A ground-state mean from energy bounds: the transverse-field Ising model on an infinite decorated chain of three sites per cell

Each site has a spin ½ with Pauli matrices X, Y, Z, and a string is a product of these. H is the sum of h over all shifts of the site numbers by multiples of 3. Its ground-state energy is e₀ for each copy of h. Enclose ⟨O⟩ in any ground state that those shifts leave unchanged, for
  (a) h = −2Z₁Z₂ − 2Z₁Z₃ − 2Z₂Z₄ − 2Z₂Z₆ − 2Z₃Z₅ − 2Z₃Z₆ − X₁ − X₂ − X₃
    O = X₁ + X₂ + X₃
  (b) h = −Z₁Z₂ − Z₁Z₃ − Z₂Z₄ − Z₂Z₆ − Z₃Z₅ − Z₃Z₆ − X₁ − X₂ − X₃
    O = Z₁Z₂ + Z₁Z₃ + Z₂Z₄ + Z₂Z₆ + Z₃Z₅ + Z₃Z₆
  (c) h = −Z₁Z₂ − 4Z₁Z₃ − Z₂Z₄ − Z₂Z₆ − Z₃Z₅ − Z₃Z₆ − X₁ − X₂ − X₃
    O = X₁ + X₂ + X₃

Bounds are rounded outwards (lower ones down, upper ones up). Percentages come from the rounded numbers as printed.

(a) For an upper bound, take the state (unnormalized, with Z = 1 on ↑), repeated every three sites:
  |↑↓↓⟩ + 7|↓↓↓⟩ on sites 1, 3 and 5, with ⟨X₁⟩ = 7/25, ⟨Z₁⟩ = −24/25, ⟨X₃⟩ = ⟨X₅⟩ = 0, ⟨Z₃⟩ = ⟨Z₅⟩ = −1, ⟨Z₁Z₃⟩ = 24/25, ⟨Z₃Z₅⟩ = 1
A term's mean is the product of its parts' means in the blocks. This gives ⟨h⟩ = −2·(−24/25)·(−1) − 2·(24/25) − 2·(−1)·(−24/25) − 2·(−1)·(−1) − 2 − 2·(−1)·(−1) − 7/25 = −12.04.

From here on, consider only states that H's shifts leave unchanged, so that a string and its shifts have the same mean. If K = h + λO has ⟨K⟩ ≥ L in every such state, then in a ground state λ⟨O⟩ is at least L minus the trial energy.

For λ = 1, K = −2Z₁Z₂ − 2Z₁Z₃ − 2Z₂Z₄ − 2Z₂Z₆ − 2Z₃Z₅ − 2Z₃Z₆. On any set of mutually anticommuting strings P, Σ⟨P⟩² ≤ 1, because the operator Σ⟨P⟩P has the mean Σ⟨P⟩² and squares to that same number. These inequalities can be added with weights. The weighted sets
  1 × {Z₁Z₂}
  1 × {Z₁Z₃}
  1 × {Z₂Z₄}
  1 × {Z₃Z₅}
  1 × {Z₂Z₆}
  1 × {Z₃Z₆}
add up to ⟨Z₁Z₂⟩² + ⟨Z₁Z₃⟩² + ⟨Z₂Z₄⟩² + ⟨Z₂Z₆⟩² + ⟨Z₃Z₅⟩² + ⟨Z₃Z₆⟩² ≤ 6. By Cauchy–Schwarz, with each squared coupling divided by its coefficient in that sum,
  ⟨K⟩² ≤ 6·(4 + 4 + 4 + 4 + 4 + 4) = 144,
so ⟨O⟩ ≥ (−√144 + 12.04) ≥ 0.040.

For λ = −1, K = −2Z₁Z₂ − 2Z₁Z₃ − 2Z₂Z₄ − 2Z₂Z₆ − 2Z₃Z₅ − 2Z₃Z₆ − 2X₁ − 2X₂ − 2X₃. The weighted sets
  1 × {Z₁Z₂, X₁}
  1 × {Z₁Z₃, X₁}
  1 × {Z₂Z₄, X₂}
  1 × {Z₃Z₅, X₃}
  1 × {Z₂Z₆, X₂}
  1 × {Z₃Z₆, X₃}
add up to ⟨Z₁Z₂⟩² + ⟨Z₁Z₃⟩² + ⟨Z₂Z₄⟩² + ⟨Z₂Z₆⟩² + ⟨Z₃Z₅⟩² + ⟨Z₃Z₆⟩² + 2⟨X₁⟩² + 2⟨X₂⟩² + 2⟨X₃⟩² ≤ 6. By Cauchy–Schwarz,
  ⟨K⟩² ≤ 6·(4 + 4 + 4 + 4 + 4 + 4 + 4/2 + 4/2 + 4/2) = 180,
so ⟨O⟩ ≤ (√180 − 12.04) ≤ 1.377.

Hence 0.040 ≤ ⟨O⟩ ≤ 1.377, which is 22% of [−3, 3]. Numerically (uncertified, on a ring of 12 sites) ⟨O⟩ ≈ 0.392.

(b) For an upper bound, take these blocks side by side, repeated every three sites:
  |↑⟩ + 6|↓⟩ on site 1, with ⟨X₁⟩ = 12/37, ⟨Z₁⟩ = −35/37
  |↑↓⟩ + |↓↑⟩ + 7|↓↓⟩ on sites 3 and 5, with ⟨X₃⟩ = ⟨X₅⟩ = 14/51, ⟨Z₃⟩ = ⟨Z₅⟩ = −49/51, ⟨Z₃Z₅⟩ = 47/51
This gives ⟨h⟩ = −(−35/37)·(−49/51) − (−35/37)·(−49/51) − (−49/51)·(−35/37) − (−49/51)·(−49/51) − 47/51 − (−49/51)·(−49/51) − 12/37 − 14/51 − 14/51 ≤ −6.3676.

For λ = 1/2, K = −(1/2)Z₁Z₂ − (1/2)Z₁Z₃ − (1/2)Z₂Z₄ − (1/2)Z₂Z₆ − (1/2)Z₃Z₅ − (1/2)Z₃Z₆ − X₁ − X₂ − X₃. The weighted sets
  1 × {Z₁Z₂, X₁}
  1 × {Z₁Z₃, X₁}
  1 × {Z₂Z₄, X₂}
  1 × {Z₃Z₅, X₃}
  1 × {Z₂Z₆, X₂}
  1 × {Z₃Z₆, X₃}
add up to ⟨Z₁Z₂⟩² + ⟨Z₁Z₃⟩² + ⟨Z₂Z₄⟩² + ⟨Z₂Z₆⟩² + ⟨Z₃Z₅⟩² + ⟨Z₃Z₆⟩² + 2⟨X₁⟩² + 2⟨X₂⟩² + 2⟨X₃⟩² ≤ 6. By Cauchy–Schwarz,
  ⟨K⟩² ≤ 6·((1/4)/1 + (1/4)/1 + (1/4)/1 + (1/4)/1 + (1/4)/1 + (1/4)/1 + 1/2 + 1/2 + 1/2) = 18,
so ⟨O⟩ ≥ (−√18 + 6.3676)/(1/2) ≥ 4.249.

For λ = −3, K = −4Z₁Z₂ − 4Z₁Z₃ − 4Z₂Z₄ − 4Z₂Z₆ − 4Z₃Z₅ − 4Z₃Z₆ − X₁ − X₂ − X₃. The weighted sets
  1 × {Z₁Z₂, X₁}
  1 × {Z₁Z₃, X₁}
  1 × {Z₂Z₄, X₂}
  1 × {Z₃Z₅, X₃}
  1 × {Z₂Z₆, X₂}
  1 × {Z₃Z₆, X₃}
add up to ⟨Z₁Z₂⟩² + ⟨Z₁Z₃⟩² + ⟨Z₂Z₄⟩² + ⟨Z₂Z₆⟩² + ⟨Z₃Z₅⟩² + ⟨Z₃Z₆⟩² + 2⟨X₁⟩² + 2⟨X₂⟩² + 2⟨X₃⟩² ≤ 6. By Cauchy–Schwarz,
  ⟨K⟩² ≤ 6·(16 + 16 + 16 + 16 + 16 + 16 + 1/2 + 1/2 + 1/2) = 585,
so ⟨O⟩ ≤ (√585 − 6.3676)/3 ≤ 5.940.

Hence 4.249 ≤ ⟨O⟩ ≤ 5.940, which is 14% of [−6, 6]. Numerically ⟨O⟩ ≈ 5.606.

(c) For an upper bound, start from the uniform mixture with Z₁Z₂ = Z₁Z₃ = Z₂Z₄ = 1, repeated every three sites. With c = cos θ and s = sin θ, U = exp(iθG/2) has U†PU = cP + i·sPG if P anticommutes with G. Apply U, with all its repeats, in turn for
  G = Y₂Z₄, c₁ = 24/25, s₁ = −7/25
  G = Y₁Z₃, c₂ = 40/41, s₂ = −9/41
Only products of the fixed strings have nonzero means in the starting state, so ⟨Z₁Z₂⟩ = ⟨Z₂Z₄⟩ = c₁c₂ = 192/205, ⟨Z₁Z₃⟩ = c₂ = 40/41, ⟨Z₂Z₆⟩ = ⟨Z₃Z₅⟩ = c₁ = 24/25, ⟨Z₃Z₆⟩ = 1, ⟨X₁⟩ = −s₂ = 9/41, ⟨X₂⟩ = −s₁ = 7/25, ⟨X₃⟩ = 0. This gives ⟨h⟩ = −192/205 − 4·(40/41) − 192/205 − 24/25 − 24/25 − 1 − 9/41 − 7/25 = −377/41 ≤ −9.1951.

For λ = 1, K = −Z₁Z₂ − 4Z₁Z₃ − Z₂Z₄ − Z₂Z₆ − Z₃Z₅ − Z₃Z₆. The weighted sets
  1 × {Z₁Z₂}
  4 × {Z₁Z₃}
  1 × {Z₂Z₄}
  1 × {Z₃Z₅}
  1 × {Z₂Z₆}
  1 × {Z₃Z₆}
add up to ⟨Z₁Z₂⟩² + 4⟨Z₁Z₃⟩² + ⟨Z₂Z₄⟩² + ⟨Z₂Z₆⟩² + ⟨Z₃Z₅⟩² + ⟨Z₃Z₆⟩² ≤ 9. By Cauchy–Schwarz,
  ⟨K⟩² ≤ 9·(1 + 16/4 + 1 + 1 + 1 + 1) = 81,
so ⟨O⟩ ≥ (−√81 + 9.1951) ≥ 0.195.

For λ = −1, K = −Z₁Z₂ − 4Z₁Z₃ − Z₂Z₄ − Z₂Z₆ − Z₃Z₅ − Z₃Z₆ − 2X₁ − 2X₂ − 2X₃. The weighted sets
  1 × {Z₁Z₂, X₂}
  3 × {Z₁Z₃, X₁}
  1 × {Z₁Z₃, X₃}
  1 × {Z₂Z₄, X₂}
  1 × {Z₃Z₅, X₃}
  1 × {Z₂Z₆, X₂}
  1 × {Z₃Z₆, X₃}
add up to ⟨Z₁Z₂⟩² + 4⟨Z₁Z₃⟩² + ⟨Z₂Z₄⟩² + ⟨Z₂Z₆⟩² + ⟨Z₃Z₅⟩² + ⟨Z₃Z₆⟩² + 3⟨X₁⟩² + 3⟨X₂⟩² + 3⟨X₃⟩² ≤ 9. By Cauchy–Schwarz,
  ⟨K⟩² ≤ 9·(1 + 16/4 + 1 + 1 + 1 + 1 + 4/3 + 4/3 + 4/3) = 117,
so ⟨O⟩ ≤ (√117 − 9.1951) ≤ 1.622.

Hence 0.195 ≤ ⟨O⟩ ≤ 1.622, which is 24% of [−3, 3]. Numerically ⟨O⟩ ≈ 0.542.